Onsager's bound for 57 ions in a round harmonic trap

57 classical point ions move in three dimensions, each of charge q = 1. A pair at distance r has the energy qq′/r, and the trap gives each particle ρ²/2, where ρ is its distance from the centre. A charge 30 of the same sign is fixed at the centre. Enclose the lowest energy E₀.

Bounds are rounded outwards (lower ones down, upper ones up). Gaps come from the printed bounds.

Onsager's idea is to smear each charge over a ball of radius a. By Newton's theorem that can only lower the repulsions, and it adds the self-energy 3q²/(5a). The result is a charged fluid, whose energy is convex in its density, so it can't lie below the fluid's equilibrium.

The fluid. A layer that encloses the charge y balances at ρ³ = y, and adds (3/2)(y²)^(1/3) per unit charge, whose integral is 0.9(y⁵)^(1/3). Here y runs from 30 to 87, so ρ runs from 3.1072 to 4.431 and the energy is 1276.67.

Smearing also raises a particle's trap energy by (3/10)qa². The two costs are least at a³ = q, when the ball has the fluid's density, and then total 0.9q²/a. So a = 1, and with the unrounded a each particle costs 0.9. Subtracting 51.30 gives E₀ ≥ 1225.37.

The best of 300 numerical descents gives 1225.37 ≤ E₀ ≤ 1226.63. Its particles lie at these ρ:
fluid | crystal | 2a | median distance to the nearest particle
3.11–4.43 | 57 at 3.79 | 2.00 | 1.76

Overlapping balls account for 1.2% of the gap (uncertified, from unrounded values): 129 pairs within 2.00, the closest at 1.75. The rest is the smeared crystal's energy above the fluid's. Relative to the correlation energy, 50.04, by which the crystal undercuts the 1276.67 of the fluid, the gap is 2.5%. Other shapes, each at its best size, do no better:
smearing | lower bound | gap
hollow spheres | 1222.81 | 7.6%
Gaussian clouds | 1223.63 | 6.0%

By the virial theorem the trap holds a third of E₀, so in any ground state its energy is between 408.45 and 408.88, and the root-mean-square ρ between 3.7857 and 3.7877.